Intermediate Hamiltonians for a soft-core van der Waals well

In the continuum in three dimensions, H = −∇² + V(r) (ħ = 1, mass ½), with V(r) = −50/(1 + r⁶). Bound the lowest level E with ℓ = 0 and with ℓ = 1, by splitting off a solvable Coulomb Hamiltonian H₀ and projecting the rest on N functions. Errors, in brackets, are relative to the binding energy.

Bounds are rounded outwards (lower ones down, upper ones up), and the Sturmians' κ and Z in the safe direction. Errors come from the printed numbers.

Write H = H₀ + W with W > 0. By Cauchy–Schwarz, W ≥ Σ|i⟩(B⁻¹)ᵢⱼ⟨j| for any N functions, where Bᵢⱼ = ⟨i|1/W|j⟩. Bazley takes H₀'s lowest eigenstates, so the levels are bounded below by those of an N×N matrix, but capped at the first level of H₀ that is left out. Ritz's upper bound uses ⟨i|W|j⟩ in place of B⁻¹. Integrals and eigenvalues are enclosed in interval arithmetic, and errors are measured from the middle of a validated node count's interval. The tables give that matrix's lowest eigenvalue, the cap, and the resulting bounds.

For ℓ = 0, −39.41845 < E < −39.41844, and the next level is between −17.34 and −17.33. The base potential −34/r leaves W = 34/r − 50/(1 + r⁶). H₀'s levels begin −289, −72.25 and −289/9, and its first two reduced radial functions are r e^(−17r) and (1 − 17r/2)r e^(−17r/2). In the first, ⟨1/W⟩ ≈ 0.00317846, whose inverse 314.618 replaces ⟨W⟩ ≈ 528.001. For N = 2, with normalized functions, B ≈ [[0.00317846, −0.00180242], [−0.00180242, 0.0348870]] and B⁻¹ ≈ [[324.114, 16.7452], [16.7452, 29.5291]].
N | matrix's lowest | cap | lower | Ritz | lower, next level
1 | 25.62 | −72.25 | −72.3 (83%) | 240 (709%) | −72.3 (317%)
2 | −46.17 | −289/9 | −46.2 (17%) | −31.4 (20%) | −32.2 (86%)
3 | −42.06 | −289/16 | −42.1 (6.8%) | −38.1 (3.3%) | −22.1 (27%)
4 | −41.01 | −11.56 | −41.1 (4.3%) | −38.85 (1.4%) | −22.1 (27%)
6 | −40.45 | −289/49 | −40.5 (2.7%) | −39.09 (0.83%) | −22.0 (27%)
The cap sets the lower bound on E at N = 1.

The deeper base −86/r, tuned for N = 6, has the levels −1849, −462.25 and −1849/9. In its lowest state, ⟨1/W⟩ ≈ 0.000416980, whose inverse 2398.20 replaces ⟨W⟩ ≈ 3648.000002. For N = 2, with normalized functions, B ≈ [[0.000416980, −0.000162771], [−0.000162771, 0.00179456]] and B⁻¹ ≈ [[2486.22, 225.507], [225.507, 577.694]].
N | matrix's lowest | cap | lower | Ritz | lower, next level
1 | 549.2 | −462.25 | −463 (1070%) | 1800 (4670%) | −463 (2570%)
2 | 31.49 | −1849/9 | −206 (423%) | 66 (267%) | −206 (1090%)
3 | −27.98 | −1849/16 | −115.6 (193%) | −21.5 (45%) | −115.6 (567%)
4 | −39.076 | −73.96 | −74.0 (88%) | −38.1 (3.3%) | −74.0 (327%)
6 | −39.5055 | −1849/49 | −39.506 (0.22%) | −39.325 (0.24%) | −37.8 (118%)
The cap sets the lower bound on E at N = 1, 2, 3 and 4.

Bound Coulomb states are not complete, but the Sturmians Sₙ, which are r e^(−κr) times Laguerre polynomials orthonormal in the weight 1/r, are. With a base −Z/r, they make H₀ + κ² diagonal, with entries 2κ(n + 1) − Z for n = 0, 1, …. Projecting W on Sₙ/r then proves E ≥ −κ² if that diagonal plus B⁻¹ is positive, and no omitted entry is negative. Any Z ≥ 32 keeps W positive, and Z is taken about as large as the omitted entries allow. The Ritz column uses its own κ, at which −κ² is its result. For N = 1, κ = 8.5 and Z = 34 give the entries −17 and 0, and B⁻¹ ≈ 27.2208 lifts the first to 10. For N = 2, κ = 6.319 and Z = 37.8 give the entries −25.162, −12.524 and 0.114. Then B ≈ [[0.03524055, −0.01013358], [−0.01013358, 0.05703406]], and the sum [[4.74226, 5.31327], [5.31327, 5.95342]] has determinant 0.0018.
N | κ | Z | lower | Sturmian Ritz | time
1 | 8.5 | 34 | −72.3 (83%) | −24.6 (38%) | 0.1 s
2 | 6.319 | 37.8 | −39.93 (1.3%) | −36.3 (7.9%) | 0.3 s
3 | 6.29 | 50 | −39.57 (0.38%) | −39.16 (0.66%) | 0.4 s
4 | 6.2806 | 62 | −39.446 (0.070%) | −39.16 (0.66%) | 0.7 s
6 | 6.27866 | 87 | −39.4216 (0.0080%) | −39.388 (0.077%) | 1.1 s
From below, four Sturmians beat the best result with six bound states.

For ℓ = 1, −29.88805 < E < −29.88804, and the next level is between −7.289 and −7.288. With the base −34/r, H₀'s levels begin −72.25, −289/9 and −289/16, and its first two reduced radial functions are r²e^(−17r/2) and (1 − 17r/6)r²e^(−17r/3). In the first, ⟨1/W⟩ ≈ 0.0233881, whose inverse 42.7568 replaces ⟨W⟩ ≈ 94.7738. For N = 2, with normalized functions, B ≈ [[0.02338808, −0.03113450], [−0.03113450, 0.1626708]] and B⁻¹ ≈ [[57.3754, 10.9814], [10.9814, 8.24918]].
N | matrix's lowest | cap | lower | Ritz | lower, next level
1 | −29.493 | −289/9 | −32.2 (7.7%) | 22.6 (176%) | −32.2 (342%)
2 | −31.23 | −289/16 | −31.3 (4.7%) | −29.31 (1.9%) | −18.1 (148%)
3 | −30.744 | −11.56 | −30.75 (2.9%) | −29.69 (0.66%) | −11.56 (59%)
4 | −30.653 | −289/36 | −30.66 (2.6%) | −29.73 (0.53%) | −10.14 (39%)
6 | −30.623 | −289/64 | −30.63 (2.5%) | −29.74 (0.50%) | −9.98 (37%)
The cap sets the lower bound on E at N = 1.

The deeper base −86/r, tuned for N = 6, has the levels −462.25, −1849/9 and −1849/16. In its lowest state, ⟨1/W⟩ ≈ 0.001473415, whose inverse 678.695 replaces ⟨W⟩ ≈ 874.501. For N = 2, with normalized functions, B ≈ [[0.001473415, −0.0005906993], [−0.0005906993, 0.004212256]] and B⁻¹ ≈ [[719.125, 100.845], [100.845, 251.544]].
N | matrix's lowest | cap | lower | Ritz | lower, next level
1 | 216.4 | −1849/9 | −206 (589%) | 413 (1480%) | −206 (2730%)
2 | 5.62 | −1849/16 | −115.6 (287%) | 23.0 (177%) | −116 (1490%)
3 | −27.26 | −73.96 | −74.0 (148%) | −24.2 (19%) | −74.0 (915%)
4 | −29.8519 | −1849/36 | −51.4 (72%) | −29.71 (0.60%) | −51.4 (605%)
6 | −29.89179 | −1849/64 | −29.8918 (0.013%) | −29.874 (0.047%) | −28.9 (297%)
The cap sets the lower bound on E at N = 1, 2, 3 and 4.

With Sturmians, the entries are 2κ(n + 2) − Z. For N = 1, κ = 5.67 and Z = 34 give the entries −11.32 and 0.02, and B⁻¹ ≈ 11.6616 lifts the first to 0.34. For N = 2, κ = 5.513 and Z = 44 give the entries −21.948, −10.922 and 0.104. Then B ≈ [[0.041251196, −0.013129229], [−0.013129229, 0.051571483]], and the sum [[4.431158, 6.715688], [6.715688, 10.17826]] has determinant 0.0010.
N | κ | Z | lower | Sturmian Ritz | time
1 | 5.67 | 34 | −32.2 (7.7%) | −22.9 (23%) | 0.1 s
2 | 5.513 | 44 | −30.40 (1.7%) | −29.11 (2.6%) | 0.3 s
3 | 5.478 | 54 | −30.01 (0.41%) | −29.12 (2.6%) | 0.5 s
4 | 5.4709 | 65 | −29.931 (0.14%) | −29.75 (0.46%) | 0.7 s
6 | 5.46749 | 87 | −29.8935 (0.018%) | −29.843 (0.15%) | 1.1 s
From below, these Sturmians don't beat the best result with six bound states.